Combining N-representability conditions on a budget: 10 electrons in 8 orbitals of CoH(CH₂)

CoH(CH₂), bent to 120°. Its heavy atoms lie in the xy plane. Bond lengths in Å: Co–H2 1.55; Co–C 1.78. We keep 10 electrons in 8 localized ROHF/def2-SVP orbitals of the triplet, and freeze the other 26. Filled in the mean field: 1 = dxz(Co), 2 = dyz(Co), 3 = σ(Co–C), 4 = σ(Co–H2). Half filled: 5 = dz²(Co), 6 = p(C). Empty: 7 = σ*(Co–H2), 8 = σ*(Co–C).

H = Σ h_pq E_pq + ½ Σ (pq|rs)(E_pq E_rs − δ_qr E_ps), where E_pq = a_p†a_q + b_p†b_q, and a and b annihilate up and down electrons. Our bounds are for this finite model, defined by these rounded integrals, with h_pq = h_qp, (pq|rs) = (qp|rs) = (rs|pq) and all others zero. Repulsion integrals under 15 were replaced by their mean field. All energies are in millihartree.
h11 = −6000, h22 = −5994, h33 = −4153, h44 = −3472, h55 = −5937, h66 = −3107, h77 = −3076, h88 = −5419, h34 = −41, h35 = 192, h36 = 106, h37 = 136, h38 = −589, h45 = 215, h46 = −79, h47 = −206, h48 = 569, h56 = 3, h57 = 378, h58 = 69, h67 = −40, h68 = 439, h78 = 484
(11|11) = 950, (11|22) = 880, (11|33) = 425, (11|44) = 364, (11|55) = 884, (11|66) = 302, (11|77) = 377, (11|88) = 799, (22|22) = 955, (22|33) = 406, (22|44) = 378, (22|55) = 894, (22|66) = 298, (22|77) = 381, (22|88) = 789, (33|33) = 614, (33|44) = 240, (33|55) = 405, (33|66) = 463, (33|77) = 305, (33|88) = 434, (44|44) = 527, (44|55) = 367, (44|66) = 198, (44|77) = 341, (44|88) = 357, (55|55) = 928, (55|66) = 295, (55|77) = 377, (55|88) = 773, (66|66) = 476, (66|77) = 259, (66|88) = 322, (77|77) = 311, (77|88) = 366, (88|88) = 782
(12|12) = 37, (15|15) = 28, (18|18) = 29, (25|25) = 24, (28|28) = 33, (36|36) = 52, (37|37) = 29, (38|38) = 58, (47|47) = 74, (48|48) = 23, (57|57) = 18, (58|58) = 34, (67|67) = 19, (68|68) = 22, (78|78) = 22
(11|35) = −42, (11|36) = −20, (11|38) = 128, (11|45) = −38, (11|46) = 16, (11|47) = 49, (11|48) = −94, (11|57) = −74, (11|58) = −34, (11|67) = 19, (11|68) = −79, (11|78) = −79, (22|35) = −35, (22|38) = 122, (22|45) = −47, (22|46) = 17, (22|47) = 47, (22|48) = −99, (22|57) = −82, (22|67) = 23, (22|68) = −80, (22|78) = −86, (33|36) = −15, (33|37) = −79, (33|38) = −50, (33|47) = 27, (33|48) = −35, (33|57) = −18, (33|67) = −32, (44|36) = −17, (44|38) = 36, (44|47) = −107, (44|57) = −15, (44|68) = −23, (44|78) = −34, (55|35) = −39, (55|36) = −16, (55|38) = 120, (55|45) = −44, (55|46) = 16, (55|47) = 48, (55|48) = −93, (55|57) = −82, (55|58) = −17, (55|67) = 21, (55|68) = −77, (55|78) = −80, (66|37) = −56, (66|38) = −53, (66|47) = 20, (66|48) = −21, (66|67) = −45, (66|68) = 25, (77|38) = 19, (77|47) = −29, (77|57) = −16, (77|68) = −19, (77|78) = −22, (88|35) = −35, (88|36) = −23, (88|37) = −16, (88|38) = 110, (88|45) = −38, (88|47) = 42, (88|48) = −92, (88|57) = −65, (88|58) = −16, (88|68) = −71, (88|78) = −76
(37|38) = 23, (37|67) = 15, (38|48) = −18, (38|67) = 16, (38|68) = −28, (38|78) = −23, (47|48) = −18, (48|78) = 16

What is the best lower bound on the energy E of the lowest triplet that we can find, if the conditions that we add to P, Q and G may cost 6000 in all? The variational 2-RDM (two-electron reduced density matrix) lower bound, or bootstrap, is a semidefinite program. Its unknowns are the one- and two-body moments (expectation values), and it minimizes ⟨H⟩ under conditions that the true state meets. The moments that it finds, the minimizer, need not be those of any state. They can be taken real, and averaged over spin rotations and the changes of orbitals' signs that leave H unchanged. For an open shell, averaging over rotations makes the program smaller but the bound weaker. We start with the sum rules ⟨N⟩ = 10, ⟨E_pq N⟩ = 10⟨E_pq⟩ and ⟨S²⟩ = 2, and with ⟨O†O⟩ ≥ 0 for every O that removes two electrons (the P condition), adds two (Q) or moves one (G).

For orbital 1, say, n1 = E11, m1 = 2 − n1, q1 = n1 − 1, S1 is its spin, and z1, s1 and d1 project on zero, single and double occupation. A configuration lists the number of electrons in each orbital. The upper bound comes from a truncated configuration-interaction (CI) trial state, here CI in the configurations 11222101, 11222200, 11222110, 11122201, 11212201, 11222011, 11202121, 11212111, 11221210, 11212120, 11221111 and 11202220, at −26783.689. Its main configurations, with their weights rounded down, are 11222101 73.4%, 11222200 16.9%, 11222110 4.9%, 11122201 2.6%, 11212201 0.55%, 11222011 0.46%. We build several such states with the help of full CI, which is affordable here, and pick one with a small error. Full CI also guides the search, by showing how much is left to gain. Numbers are computed in floating point unless they are called proved. Proved bounds are rounded outwards. Unproved energies and gains can be off by 1 in their last digit, as we round them so that they add up. Working uses the printed numbers, an expectation value given without working uses the unrounded moments, and a 0 may be a small number rounded.

P, Q and G give −26825.596, which leaves a gap of 41.907. We show a few of the moments, rounded, in units of 10⁻³. We mostly pick ones that differ a lot from the trial state's, or that a test below depends on.
moment | meaning | trial state | minimizer
m5 | holes in dz²(Co) | 3 | 502
s1 | dxz(Co) singly occupied | 1000 | 617
m4n7 | holes in σ(Co–H2) times electrons in σ*(Co–H2) | 24 | 122
m4n8 | holes in σ(Co–H2) times electrons in σ*(Co–C) | 16 | 86
q1m5 | excess electrons in dxz(Co) times holes in dz²(Co) | 0 | 389
q2m5 | excess electrons in dyz(Co) times holes in dz²(Co) | 0 | 252
E83 | an electron from σ(Co–C) to σ*(Co–C) | 93 | 122
Against the trial state, the minimizer changes the terms of H that move no electrons by +92.33. Among the others, it saves most on moving an electron from σ(Co–C) to σ*(Co–C) (−31.69), then an electron from dz²(Co) to σ*(Co–H2) (−16.13), then an electron from σ(Co–H2) to σ*(Co–C) (−14.13).

Erdahl's T1 condition is ⟨O†O + OO†⟩ ≥ 0 for any sum O of products of three annihilators. The three-body terms cancel. T2 is like T1, but for products of a creator followed by two annihilators. The negative eigenvalues of the whole T1 matrix, over spin orbitals, add up to −952 in those units, with most weight on products of the orbitals 478 (12%), 457 (8%), 467 (7%) and 168 (7%). Those of T2 add up to −4270, led by 8†47 (3%), 7†78 (3%), 6†47 (3%) and 7†67 (3%).

To find the numbered tests, we scan thousands of simple inequalities at the minimizer, and pick a few that it breaks, favouring short ones with a large estimated gain.

(1) An odd number of electrons in σ(Co–H2), σ*(Co–H2) and σ*(Co–C) leaves a net spin. With Y = m4 − n7 − n8 + 1 and T = S4 + S7 + S8, Y + 2Tz is odd, so its square is at least 1, and averaging over rotations gives 3Y² + 4T² ≥ 3.
⟨Y²⟩ = ⟨1 + 3 m4 − n7 − n8 + 2 z4 + 2 d7 + 2 d8 − 2 m4n7 − 2 m4n8 + 2 n7n8⟩ = 1000 + 3(86) − 137 − 758 + 2(24) + 2(31) + 2(37) − 2(122) − 2(86) + 2(61) = 253
⟨T²⟩ = ⟨¾ s4 + ¾ s7 + ¾ s8 + 2 S4·S7 + 2 S4·S8 + 2 S7·S8⟩ = ¾(37) + ¾(75) + ¾(684) + 2(−1) + 2(−26) + 2(−11) = 521
⟨3Y² + 4T² − 3⟩ = 3(253) + 4(521) − 3000 = −157, which is impossible. The trial state gives 10.9.

(2) X = m5 − q2, or 3 less the electrons in dyz(Co) and dz²(Co), takes integer values, so X² ≥ X.
⟨X⟩ = ⟨m5 − q2⟩ = 502 − 172 = 330
⟨X²⟩ = ⟨1 + m5 − s2 + 2 z5 − 2 q2m5⟩ = 1000 + 502 − 821 + 2(8) − 2(252) = 193
⟨½X(X − 1)⟩ = ½(193) − ½(330) = −68.5, which is impossible. The trial state gives 0.

(3) X = 2 m5 − q1 − q2 takes integer values, so X² ≥ X.
⟨X⟩ = ⟨2 m5 − q1 − q2⟩ = 2(502) − 377 − 172 = 455
⟨X²⟩ = ⟨2 + 4 m5 − s1 − s2 + 8 z5 + 2 q1q2 − 4 q1m5 − 4 q2m5⟩ = 2000 + 4(502) − 617 − 821 + 8(8) + 2(145) − 4(389) − 4(252) = 360
⟨½X(X − 1)⟩ = ½(360) − ½(455) = −47.5, which is impossible. The trial state gives 2.6.

(4) An odd number of electrons in σ(Co–H2), σ*(Co–H2) and σ*(Co–C) leaves a net spin. With Y = m4 − n7 − n8 + 1 and T = 2 S3 + S4 + S7 + S8, Y + 2Tz is odd, so 3Y² + 4T² ≥ 3.
⟨Y²⟩ = ⟨1 + 3 m4 − n7 − n8 + 2 z4 + 2 d7 + 2 d8 − 2 m4n7 − 2 m4n8 + 2 n7n8⟩ = 1000 + 3(86) − 137 − 758 + 2(24) + 2(31) + 2(37) − 2(122) − 2(86) + 2(61) = 253
⟨T²⟩ = ⟨3 s3 + ¾ s4 + ¾ s7 + ¾ s8 + 4 S3·S4 + 4 S3·S7 + 4 S3·S8 + 2 S4·S7 + 2 S4·S8 + 2 S7·S8⟩ = 3(69) + ¾(37) + ¾(75) + ¾(684) + 4(−2) + 4(−3) + 4(−49) + 2(−1) + 2(−26) + 2(−11) = 512
⟨3Y² + 4T² − 3⟩ = 3(253) + 4(512) − 3000 = −193, which is impossible. The trial state gives 33. Mixing in 193/226 ≈ 85% of the trial state would repair it, so alone it can close at most that much of the gap.

T2′ extends T2 by letting each of its two squares add its own single annihilators, on any of the same orbitals, to O. Braces limit O to some orbitals. Three sets in braces give the orbitals for each of O's three factors. Doublet or quartet limits O to that spin. We can ask that a few orbitals have a positive reduced density matrix, with only the electron numbers and spins that the other orbitals can complete. Its higher moments are new unknowns, shared with any other condition on those orbitals.
A condition's cost is its number of Lagrange multipliers: one for an equation or inequality, and r(r + 1)/2 for each spin block with r rows, which makes 6304 for P, Q and G. Its least eigenvalue is that of its matrix at the current minimizer, in the moments' units, with a row for each distinct product of operators. Its gain is the rise in the bound when we add it and solve again. A density matrix has a row for each allowed state. Higher moments are chosen to make the least eigenvalue as large as possible, even where kept conditions share them.
These are the candidates, each tried on its own. Some come from the tests. The others are of types drawn at random, with any orbitals picked from many choices for a large estimated gain, at this minimizer or at the one with another candidate added.
condition | cost | least eigenvalue | gain
(a) (4) alone | 1 | – | 0.166
(b) (3) for every choice of orbitals | 168 | – | 0.331
(c) density matrix of {3,4,6,8} | 879 | −0.71 | 6.839
(d) quartet T2 on {3,4,5,7,8} | 1275 | −21 | 4.168
(e) quartet T1 | 1596 | −18 | 3.600
(f) quartet T2 on {3,4,5,6,7,8}†{3,6,7,8}{4,6,7,8} | 1830 | −22 | 5.886
(g) doublet T2 on {3,4,5,6,7,8}†{4,6,8}{6,7,8} | 3570 | −37 | 3.233
(h) T2′ on {3,5,6,7,8}†{3,6,8}{6,7,8} | 3705 | −40 | 5.700

Do the gains add? We try some pairs.
conditions | cost | sum of their gains | gain together
(a) and (c) | 880 | 7.005 | 6.849
(a) and (e) | 1597 | 3.766 | 3.600
(a) and (h) | 3706 | 5.866 | 5.701
(b) and (c) | 1047 | 7.170 | 7.270
(b) and (e) | 1764 | 3.931 | 3.967
(b) and (g) | 3738 | 3.564 | 3.240
(c) and (e) | 2475 | 10.439 | 9.348
(c) and (f) | 2709 | 12.725 | 10.573
(d) and (g) | 4845 | 7.401 | 6.333
(d) and (h) | 4980 | 9.868 | 7.650
(e) and (g) | 5166 | 6.833 | 6.248
(e) and (h) | 5301 | 9.300 | 7.083
Of these pairs, (d) and (h) overlap most, by 2.218. (b) and (c) help each other most, by 0.100.

These are all the combinations that fit the budget and leave no room for another candidate.
conditions | cost | sum of their gains | gain together
(a), (b), (c), (d), (e) and (f) | 5749 | 20.990 | 11.889
(a), (b), (c), (d) and (g) | 5893 | 14.737 | 10.697
(a), (b), (c) and (h) | 4753 | 13.036 | 10.536
(a), (b), (d) and (h) | 5149 | 10.365 | 7.650
(a), (b), (e) and (g) | 5335 | 7.330 | 6.293
(a), (b), (e) and (h) | 5470 | 9.797 | 7.090
(a), (b), (f) and (g) | 5569 | 9.616 | 7.211
(a), (b), (f) and (h) | 5704 | 12.083 | 8.460
(a), (c), (d) and (h) | 5860 | 16.873 | 11.983
We keep (a), (c), (d) and (h). Adding up the separate gains would have chosen (a), (b), (c), (d), (e) and (f), and lost 0.094.

The gap is now 29.924. What is still wrong with the minimizer?
moment | meaning | trial state | minimizer
m5 | holes in dz²(Co) | 3 | 451
s1 | dxz(Co) singly occupied | 1000 | 657
q2m3 | excess electrons in dyz(Co) times holes in σ(Co–C) | 0 | 17
q2m5 | excess electrons in dyz(Co) times holes in dz²(Co) | 0 | 215
E83 | an electron from σ(Co–C) to σ*(Co–C) | 93 | 130
Against the trial state, the minimizer changes the terms of H that move no electrons by +77.64. Among the others, it saves most on moving an electron from σ(Co–C) to σ*(Co–C) (−22.30), then an electron from σ(Co–H2) to σ*(Co–C) (−12.05), then an electron from p(C) to σ*(Co–C) (−11.42).

The negative eigenvalues of T1 add up to −496, led by 168 (18%), 268 (11%), 478 (9%) and 668 (5%). Those of T2 add up to −2177, led by 8†68 (6%), 8†28 (4%), 5†68 (4%) and 8†18 (4%).

(5) X = m3 + m5 − q2, or 5 less the electrons in dyz(Co), σ(Co–C) and dz²(Co), takes integer values, so X² ≥ X.
⟨X⟩ = ⟨m3 + m5 − q2⟩ = 69 + 451 − 137 = 383
⟨X²⟩ = ⟨1 + m3 + m5 − s2 + 2 z3 + 2 z5 − 2 q2m3 − 2 q2m5 + 2 m3m5⟩ = 1000 + 69 + 451 − 855 + 2(6) + 2(12) − 2(17) − 2(215) + 2(40) = 317
⟨½X(X − 1)⟩ = ½(317) − ½(383) = −33, which is impossible. The trial state gives 0.

Leaving out each addition in turn would lose 0.000, 4.333, 1.454 and 2.508. So (4) could now be dropped. For comparison, P, Q and G would leave 26.391 with all of T1 at a cost of 15792, or 10.900 with all of T2′ at a cost of 164856.

For the member of the multiplet with Sz = S, which S₊ annihilates, instead of the average over rotations, P, Q and G alone would cost 18200 and leave an energy gap of 25.597.

For the conditions that we kept, the Lagrange multipliers write H as a constant plus terms with nonnegative expectation values (a sum-of-squares certificate, too long to print). Rounding them and the trial state, checking in exact arithmetic and rounding the result outwards proves −26813.613 ≤ E ≤ −26783.688.
Evaluating the certificate in the trial state shows where the remaining gap is, rounded so as to add up: 2.483 in P, 4.698 in Q, 12.934 in G, 2.359 in the density matrix of {3,4,6,8}, 1.629 in quartet T2 on {3,4,5,7,8} and 5.821 in T2′ on {3,5,6,7,8}†{3,6,8}{6,7,8}. The other condition has under 0.001. Full CI gives −26792.199, so 8.510 of the gap is the trial state's own error.